Sturmian bounds for He₂H₆⁹⁺ as a piece of the honeycomb lattice

Nuclei 1–8, of charges 1, 1, 1, 1, 2, 2, 1, 1, are fixed in the xy plane at (0,2), (2,2), (3,1), (3,3), (5,1), (5,3), (6,0) and (6,4), with x in units of 0.3 and y in units of 0.3√3. An electron in ℝ³, at distances r₁, …, r₈ from them, has H = −½Δ − 1/r₁ − 1/r₂ − 1/r₃ − 1/r₄ − 2/r₅ − 2/r₆ − 1/r₇ − 1/r₈ in atomic units. We enclose its ground energy E.

Bounds are rounded outwards (lower ones down, upper ones up), and the ratios Mv/v up for E's lower bound and down for its upper one. Gaps and percentages of −E come from the printed bounds.

The point group C₂v makes the sites within {3,4}, {5,6} and {7,8} equivalent. The table gives the distances Rᵢⱼ, the potential of the other charges Zⱼ, and ⟨H⟩ (rounded up) in each nucleus's own 1s orbital. Distances, overlaps and matrices are shown rounded, but used unrounded.
site | to 1 | to 2 | to 3 | to 4 | to 5 | to 6 | to 7 | to 8 | Σ Zⱼ/Rᵢⱼ | 1s energy
1 | 0 | 0.6 | 1.04 | 1.04 | 1.59 | 1.59 | 2.08 | 2.08 | 7.07 | −5.96
2 | 0.6 | 0 | 0.6 | 0.6 | 1.04 | 1.04 | 1.59 | 1.59 | 10.1 | −7.08
3 | 1.04 | 0.6 | 0 | 1.04 | 0.6 | 1.2 | 1.04 | 1.8 | 10.1 | −7.08
5 | 1.59 | 1.04 | 0.6 | 1.2 | 0 | 1.04 | 0.6 | 1.59 | 8.31 | −9.47
7 | 2.08 | 1.59 | 1.04 | 1.8 | 0.6 | 1.59 | 0 | 2.08 | 7.70 | −6.05
Site 5 gives E ≤ −9.47, and merging all 10 units of charge gives E ≥ −50.

In the inner product of −½Δ + k²/2, k/rᵢ = Σₙ Pᵢₙ/n, where Pᵢₙ projects on the n² Sturmians of shell n about site i (hydrogen orbitals, all with exponent k). So H ≥ −k²/2 exactly when K = Σ ZᵢPᵢₙ/n is at most k (Birman–Schwinger). Past shell N, replacing 1/n by 1/(N+1) raises K and gives a lower bound on E, while replacing it by 0 gives an upper bound. As Σₙ Pᵢₙ = 1, either leaves a finite matrix.

For N = 1, K ≤ 5 + ½Σ ZᵢPᵢ₁, and that sum's nonzero eigenvalues are those of Mᵢⱼ = S(Rᵢⱼ)Zⱼ, with the overlap S(R) = (1+kR)e^(−kR). For a positive v, the top one lies between the least and greatest (Mv)ᵢ/vᵢ (Collatz–Wielandt). At k = 6.1, S(0.6) = 0.120, S(1.04) = 0.013, S(1.2) = 0.0055, S(1.59) = 0.00067 and the rest are under 0.0005. Here are M, with its columns summed over equivalent sites, and a v:
M | 1 | 2 | 3,4 | 5,6 | 7,8 | v | Mv/v
1 | 1 | 0.120 | 0.026 | 0.003 | <0.001 | 1 | 1.152
2 | 0.120 | 1 | 0.240 | 0.052 | 0.001 | 1 | 1.465
3 | 0.013 | 0.120 | 1.013 | 0.251 | 0.013 | 1 | 1.661
5 | 0.001 | 0.013 | 0.125 | 2.026 | 0.121 | 2 | 2.156
7 | <0.001 | 0.001 | 0.013 | 0.241 | 1.000 | 1 | 1.497
So K ≤ 5 + 2.156/2 ≤ 6.1, and E ≥ −18.605.
For the upper bound, K ≥ Σ ZᵢPᵢ₁. At k = 3.1, S(0.6) = 0.445, S(1.04) = 0.168, S(1.2) = 0.114, S(1.59) = 0.043, S(1.8) = 0.025 and S(2.08) = 0.012. Here are M, with its columns summed over equivalent sites, and a v:
M | 1 | 2 | 3,4 | 5,6 | 7,8 | v | Mv/v
1 | 1 | 0.445 | 0.337 | 0.173 | 0.024 | 2 | 3.861
2 | 0.445 | 1 | 0.890 | 0.674 | 0.086 | 5 | 3.393
3 | 0.168 | 0.445 | 1.168 | 1.119 | 0.193 | 6 | 3.216
5 | 0.043 | 0.168 | 0.560 | 2.337 | 0.488 | 8 | 3.116
7 | 0.012 | 0.043 | 0.193 | 0.977 | 1.012 | 4 | 3.315
So K reaches 3.116 ≥ 3.1, and E ≤ −4.805.

More shells, with k tuned, give these bounds in interval arithmetic. Only functions invariant under C₂v are needed, as the ground state is positive.
N | functions | tail 10/(N+1) | lower | upper | gap/(−E) | time
1 | 5 | 5 | −18.3 | −4.9 | 125% | 30 ms
2 | 18 | 10/3 | −12.5 | −7.4 | 47% | 20 ms
3 | 44 | 5/2 | −11.2 | −9.3 | 18% | 20 ms
4 | 86 | 2 | −10.91 | −10.23 | 6.3% | 50 ms
6 | 236 | 10/7 | −10.80 | −10.67 | 1.2% | 0.1 s
8 | 500 | 10/9 | −10.776 | −10.728 | 0.45% | 0.3 s
12 | 1498 | 10/13 | −10.766 | −10.751 | 0.14% | 2.8 s
13 | 1869 | 5/7 | −10.765 | −10.753 | 0.11% | 4.1 s
From N = 8 to 13 the gap falls like N^−2.9. The upper bound passes site 5's −9.47 by N = 4. An uncertified Ritz calculation in 398 Gaussians gives −10.760.

A cut only misprices the weight beyond it. Here, uncertified, are the N = 13 trial state's weights ⟨Pᵢₙ⟩ in percent, the Gaussians' ⟨1/rᵢ⟩ = −∂E/∂Zᵢ, and the same derivative of the N = 2 lower bound.
site | n=1 | 2 | 3 | 4 | 5 | 6 | n>6 | ⟨1/rᵢ⟩ | at N=2
1 | 1.4 | 8.4 | 23.9 | 32.4 | 20.8 | 6.0 | 7.1 | 0.806 | 1.35
2 | 15.7 | 33.4 | 32.4 | 12.3 | 2.5 | 1.5 | 2.2 | 1.38 | 1.57
3 | 19.2 | 36.8 | 27.1 | 9.8 | 3.7 | 1.3 | 2.1 | 1.47 | 1.77
5 | 29.8 | 29.9 | 24.2 | 11.2 | 2.4 | 1.1 | 1.4 | 1.66 | 2.56
7 | 3.3 | 14.7 | 28.0 | 26.4 | 15.7 | 6.2 | 5.7 | 0.918 | 1.54
So ⟨−½Δ⟩ ≈ −10.76 + 0.806 + 1.38 + 2×1.47 + 4×1.66 + 2×0.918 ≈ 2.8. Cutting only some sites from 8 shells to 2 drops the lower bound from −10.78 to −11.20 for {7,8} (3.9% of −E), −11.04 for {1} (2.4%), −11.03 for {5,6} (2.3%), −10.92 for {3,4} (1.3%) and −10.85 for {2} (0.65%).

Multiplying every length by t, at N = 8, with the nuclear repulsion U ≥ 43.02/t:
t | E | gap/(−E) | E + U at least
0.25 | [−26.185, −26.167] | 0.069% | 145
0.5 | [−17.456, −17.430] | 0.15% | 68.5
0.75 | [−13.260, −13.224] | 0.27% | 44.1
1 | [−10.776, −10.728] | 0.45% | 32.2
1.25 | [−9.133, −9.066] | 0.74% | 25.2
1.5 | [−7.970, −7.877] | 1.2% | 20.7
2 | [−6.47, −6.28] | 3.0% | 15.0
E rises with t (Lieb–Simon), so each row's lower bound holds out to the next, starting from −50 at t = 0. That keeps E + U above He⁺'s −2 for all t ≤ 2.